Order of two Bloch levels at k = (1/2, 1/2, 0) in a body-centred tetragonal lattice with space group I4̄2m

A particle in the infinite continuum has H = −∇² + V, with

V = −1.5 C₁ + 3 C₂
C₁ = cos x cos z + cos y cos z
C₂ = sin x sin y sin 4z

The coordinates are the phases bᵢ·r of the conventional cell's reciprocal basis, so ∇² = ∂x² + ∂y² + 0.25∂z², with energies in units of ħ²b₁²/2m. Reciprocal vectors G = (h, j, l) have integer entries with h + j + l even, and |G|² = h² + j² + 0.25l².

At Bloch vector k = (1/2, 1/2, 0), sector A is even under (x, y, z) → (−x, −y, z) and (y, x, z). Sector B is odd under (−x, −y, z) and (−y, −x, z). Bound their lowest levels, E_A and E_B, and Δ = E_B − E_A.

Bounds are rounded outwards (lower ones down, upper ones up), and each term in a sum's upper bound is rounded up. Percentages, and bounds on Δ for this V, come from the printed numbers.

Term by term V ≥ −(1.5×2 + 3×1) = −6, and subdividing the cell proves V ≥ v = −3.65.

Sector A has symmetrized waves of kinetic energy 0.5, 0.75, 0.75, …, of which six are needed.

function | kinetic energy t | mean square
f₁ = cos(x/2 + y/2) | 0.5 | 1/2
f₂ = cos(x/2 − y/2) cos z | 0.75 | 1/4
f₃ = cos(3x/2 + y/2) cos z + cos(x/2 + 3y/2) cos z | 2.75 | 1/2
f₄ = cos(x/2 + y/2) sin 4z | 4.5 | 1/4
f₅ = cos(3x/2 − y/2) sin 4z + cos(x/2 − 3y/2) sin 4z | 6.5 | 1/2
f₆ = cos(3x/2 + 3y/2) sin 4z | 8.5 | 1/4

C₁f₁ = f₂ + (1/2) f₃
C₂f₁ = −(1/4) f₄ + (1/4) f₅ − (1/4) f₆
Vf₁ = −1.5 f₂ − 0.75 f₃ − 0.75 f₄ + 0.75 f₅ − 0.75 f₆

So f₁ has energy θ = 0.5, and squared couplings (after normalization) w₂ = 1.5²/2 = 1.125, w₃ = 0.75² = 0.5625, w₄ = 0.75²/2 = 0.28125, w₅ = 0.75² = 0.5625 and w₆ = 0.75²/2 = 0.28125. W = V − v is nonnegative with mean 3.65 in f₁, so Cauchy–Schwarz gives W ≥ |Wf₁⟩⟨Wf₁|/⟨f₁, Wf₁⟩ (Aronszajn). This rank-one term lifts the lowest level of −∇² + v from −3.15 to at least E, for any E between that and the next level, −2.9, at which Σ w/(t + v − E) ≤ 3.65²/(E + 3.15) − 3.65. At E = −2.93 the left side is 1.125/0.03 + 0.5625/2.03 + 0.28125/3.78 + 0.5625/5.78 + 0.28125/7.78 ≤ 37.500 + 0.278 + 0.075 + 0.098 + 0.037 = 37.988 and the right is at least 56.906, so E_A ≥ −2.93. V averages 0 in f₂, so f₁ + u f₂ has energy (0.5 − 1.5 u + 0.375 u²)/(1 + 0.5 u²), and u = 1.3 gives E_A ≤ −0.44.

Sector B starts at t = 0.5, 1.5, 1.5, …, of which five are needed.

function | t | mean square
g₁ = sin(x/2 + y/2) | 0.5 | 1/2
g₂ = sin(3x/2 + y/2) cos z + sin(x/2 + 3y/2) cos z | 2.75 | 1/2
g₃ = sin(x/2 + y/2) sin 4z | 4.5 | 1/4
g₄ = sin(3x/2 − y/2) sin 4z − sin(x/2 − 3y/2) sin 4z | 6.5 | 1/2
g₅ = sin(3x/2 + 3y/2) sin 4z | 8.5 | 1/4

C₁g₁ = (1/2) g₂
C₂g₁ = (1/4) g₃ + (1/4) g₄ − (1/4) g₅
Vg₁ = −0.75 g₂ + 0.75 g₃ + 0.75 g₄ − 0.75 g₅

Here θ = 0.5, and w₂ = 0.75² = 0.5625, w₃ = 0.75²/2 = 0.28125, w₄ = 0.75² = 0.5625 and w₅ = 0.75²/2 = 0.28125. Now W has mean 3.65, and E = −2.16 lies between −3.15 and −2.15. The sum is 0.5625/1.26 + 0.28125/3.01 + 0.5625/5.01 + 0.28125/7.01 ≤ 0.447 + 0.094 + 0.113 + 0.041 = 0.695, against 3.65²/0.99 − 3.65 ≥ 9.807, so E_B ≥ −2.16. V averages 0 in g₂, so g₁ + u g₂ has energy (0.5 − 1.5 u + 2.75 u²)/(1 + u²), and u = 0.3 gives E_B ≤ 0.28.

So far −1.72 ≤ Δ ≤ 3.21, which leaves the order open. Now let P project on a sector's n functions of least kinetic energy, listed above or not. Ritz's upper bound ignores the rest. Schur's lower bound keeps the couplings to them, but lowers V to −3.65 among them. Aronszajn's lowers W = V + 3.65 ≥ 0 to WP(PWP)⁻¹PW, and also bounds the second level, which Temple's inequality needs.

sector | n | Ritz (upper) | Schur | Aronszajn | Temple | (upper − best lower)/splitting | time
A | 1 | 0.50 | −3.25 | −2.93 | no bound | 350% | 5 ms
A | 3 | −0.44 | −2.45 | −2.22 | no bound | 182% | 6 ms
A | 10 | −0.82 | −1.29 | −1.18 | −5.13 | 37% | 6 ms
A | 24 | −0.942 | −1.029 | −1.022 | −1.577 | 8.2% | 7 ms
A | 53 | −0.9926 | −0.9989 | −0.9986 | −1.0748 | 0.61% | 16 ms
A | 126 | −0.99739 | −0.99761 | −0.99761 | −1.00263 | 0.022% | 43 ms
A | 281 | −0.9975784 | −0.9975802 | −0.9975802 | −0.9976502 | 0.00018% | 0.2 s
B | 1 | 0.50 | −2.16 | −2.16 | no bound | 272% | 3 ms
B | 3 | 0.50 | −1.38 | −1.16 | no bound | 170% | 3 ms
B | 8 | 0.23 | −0.43 | −0.29 | −26.94 | 53% | 4 ms
B | 18 | 0.032 | −0.051 | −0.045 | −0.772 | 7.9% | 4 ms
B | 41 | −0.010 | −0.022 | −0.021 | −0.197 | 1.1% | 7 ms
B | 91 | −0.01829 | −0.01903 | −0.01901 | −0.03958 | 0.074% | 27 ms
B | 202 | −0.0189064 | −0.0189158 | −0.0189156 | −0.0193909 | 0.00094% | 0.1 s

Hence 0.9786628 ≤ Δ ≤ 0.9786738, and A is lower. Among all the levels at this k (uncertified), E_A is band 1 and E_B is band 3.

First-order perturbation theory gives Δ = 0, missing the splitting. Second order gives 0.5 − 1.125/0.25 − 0.5625/2.25 − 0.28125/4 − 0.5625/6 − 0.28125/8 ≈ −4.449 for A, which is provably too low, by about 353% of |Δ|. For B it gives 0.5 − 0.5625/2.25 − 0.28125/4 − 0.5625/6 − 0.28125/8 ≈ 0.051, which is provably too high, by about 7.1% of |Δ|.

By Hellmann–Feynman, ⟨C⟩ is a level's slope in that term's amplitude. Every term has mean 0 in f₁ and g₁. The means in the converged states are uncertified, and the last column is proved.

term | mean in state A | in state B | Δ without the term
C₁ | 1.19 | 0.47 | [−0.000002, 0.000002]
C₂ | −0.07 | −0.15 | [1.09, 1.10]